Ground-state bootstrap of a chain of quartic oscillators

On the whole of ℝ³, with ħ = 1, H = ½(p_x² + p_y² + p_z²) + V and
  V = (x² + y² + z²) + 0.25(x⁴ + y⁴ + z⁴) + 0.5(x²y² + y²z²).
Bound the ground energy E₀ on both sides.

Bounds, including derived ones, are rounded outwards (lower ones down, upper ones up). Widths, growth factors and percentages come from the printed numbers, and keep two significant digits.

Expanded, V = 0.25x⁴ + 0.5x²y² + 0.25y⁴ + 0.5y²z² + 0.25z⁴ + x² + y² + z². The ground state is invariant under z → −z, y → −y, x → −x and (x, z) → (z, x). The partial derivatives of V are
  V_x = x³ + xy² + 2x
  V_y = x²y + y³ + yz² + 2y
  V_z = y²z + z³ + 2z
Stationarity, ⟨[H, O]⟩ = 0, gives
  O = xp_x: ⟨p_x²⟩ = ⟨x⁴⟩ + ⟨x²y²⟩ + 2⟨x²⟩
  O = yp_y: ⟨p_y²⟩ = ⟨x²y²⟩ + ⟨y⁴⟩ + ⟨y²z²⟩ + 2⟨y²⟩
So E₀ = ⟨ε⟩, with ε = 0.75x⁴ + 1.5x²y² + 0.75y⁴ + 1.5y²z² + 0.75z⁴ + 2x² + 2y² + 2z².

Every state has ⟨O†O⟩ ≥ 0, and the ground state also has ⟨O†[H, O]⟩ ≥ 0, as O cannot lower its energy. For O = ∂_x + W, with a polynomial W, these are ⟨P⟩ ≥ 0 and ⟨N⟩ ≥ 0, where
  P = xV_x + W² − W_x, N = ½V_xx − 2WV_x + 0.5|∇W|², and likewise in the other variables.

From below:
  O = ∂_x + 1.6x: P₁ = x⁴ + x²y² + 4.56x² − 1.6
  O = ∂_y + 1.7y: P₂ = x²y² + y⁴ + y²z² + 4.89y² − 1.7
  O = ∂_z + 1.6z: P₃ = y²z² + z⁴ + 4.56z² − 1.6
  ε − 0.5P₁ − 0.5P₂ − 0.5P₃ = 0.25x⁴ + 0.5x²y² + 0.25y⁴ + 0.5y²z² + 0.25z⁴ − 0.28x² − 0.445y² − 0.28z² + 2.45
This equals 2.247 + 0.2x²y² + 0.2y²z² + vᵀGv, where the positive pivots of G's Gaussian elimination show that it is a sum of squares:
  v = (z², y², x², 1), G = [0.25, 0.15, 0, −0.14; 0.15, 0.25, 0.15, −0.2225; 0, 0.15, 0.25, −0.14; −0.14, −0.2225, −0.14, 0.203], pivots ≈ 0.25, 0.16, 0.11, 0.0038
Hence E₀ ≥ 2.247.

From above:
  O = ∂_x + 1.8x: N₄ = −3.6x⁴ − 3.6x²y² − 5.7x² + 0.5y² + 2.62
  O = ∂_y + 1.9y: N₅ = −3.8x²y² − 3.8y⁴ − 3.8y²z² + 0.5x² − 6.1y² + 0.5z² + 2.805
  O = ∂_z + 1.8z: N₆ = −3.6y²z² − 3.6z⁴ + 0.5y² − 5.7z² + 2.62
  −ε − 0.31N₄ − 0.29N₅ − 0.31N₆ = 0.366x⁴ + 0.718x²y² + 0.352y⁴ + 0.718y²z² + 0.366z⁴ − 0.378x² − 0.541y² − 0.378z² − 2.43785
This equals −2.65 + 0.23x²y² + 0.23y²z² + vᵀGv:
  v = (z², y², x², 1), G = [0.366, 0.244, 0, −0.189; 0.244, 0.352, 0.244, −0.2705; 0, 0.244, 0.366, −0.189; −0.189, −0.2705, −0.189, 0.21215], pivots ≈ 0.37, 0.19, 0.052, 0.0041
Hence E₀ ≤ 2.65.

Give weight 1 to x, y and z and weight 2 to each momentum. Both conditions, for all O up to a total weight, and stationarity, for products of two such O, form a semidefinite program in the moments. Its least and greatest ⟨H⟩ bound E₀, and its duals are checked exactly. The width between the bounds is relative to the zero-point energy, E₀ − min V ≈ 2.43.

constraints | free moments | lower | upper | width | seconds
⟨V⟩ with position moments only | 6 | 0 | none | — | 0.03
weight 2, without ⟨O†[H, O]⟩ ≥ 0 | 6 | 2.27 | none | — | 0.05
weight 2 (13 operators) | 6 | 2.27 | 2.64 | 0.15 | 0.07
weight 3 (32 operators) | 14 | 2.42856 | 2.4357 | 0.0029 | 0.2
weight 4 (71 operators) | 27 | 2.42887381 | 2.428904 | 1.2×10⁻⁵ | 0.3
weight 5 (140 operators) | 49 | 2.42887439 | 2.42887441 | 8.2×10⁻⁹ | 1

Trial states give E₀ ≤ 2.4303 (Hartree product) and E₀ ≤ 2.42887440 (24 oscillator states a variable). The bootstrap's upper bound passes the first at weight 4.

With constraints left out at weight 3, each bound's distance from the opposite end of the best interval, [2.42887439, 2.42887440], grows by the factor in brackets:

restriction | lower | upper
no O above weight 2 mixes variables | 2.401 (×89) | 2.471 (×6.2)
⟨O†O⟩ only without momenta | 1.33 (×3500) | 2.60 (×25)
⟨O†O⟩ only to weight 2 | 2.27 (×510) | 2.64 (×31)
no O of weight 3 acts on x or z | 2.31 (×380) | 2.59 (×24)
no O of weight 3 acts on y | 2.362 (×210) | 2.521 (×13)

The same constraints bound other means. The further columns are uncertified.

mean of | certified at weight 3 | a loose optimum at weight 2, without ⟨O†[H, O]⟩ ≥ 0 | Hartree product state
x² | [0.2829, 0.2853] | 0.31 | 0.28
y² | [0.2717, 0.2743] | 0.30 | 0.27
x²y² | [0.0742, 0.0784] | 0 within 10⁻⁴ | 0.078
x²z² | [0.0801, 0.0862] | 0.17 | 0.081
x⁴ | [0.2338, 0.2422] | 0.17 | 0.23
p_x² | [0.8795, 0.8837] | 0.79 | 0.88

The covariance of x² and y² is in [−0.0041, 0.0016], which leaves its sign open. A Gaussian with variances 0.28, 0.27 and 0.28 gives E₀ ≤ 2.43370, above the best upper bound by 0.20% of the zero-point energy. The harmonic approximation min V + ½Σω, with min V ≈ 0 and ω ≈ 1.41, 1.41, 1.41, gives 2.115, which is provably too low.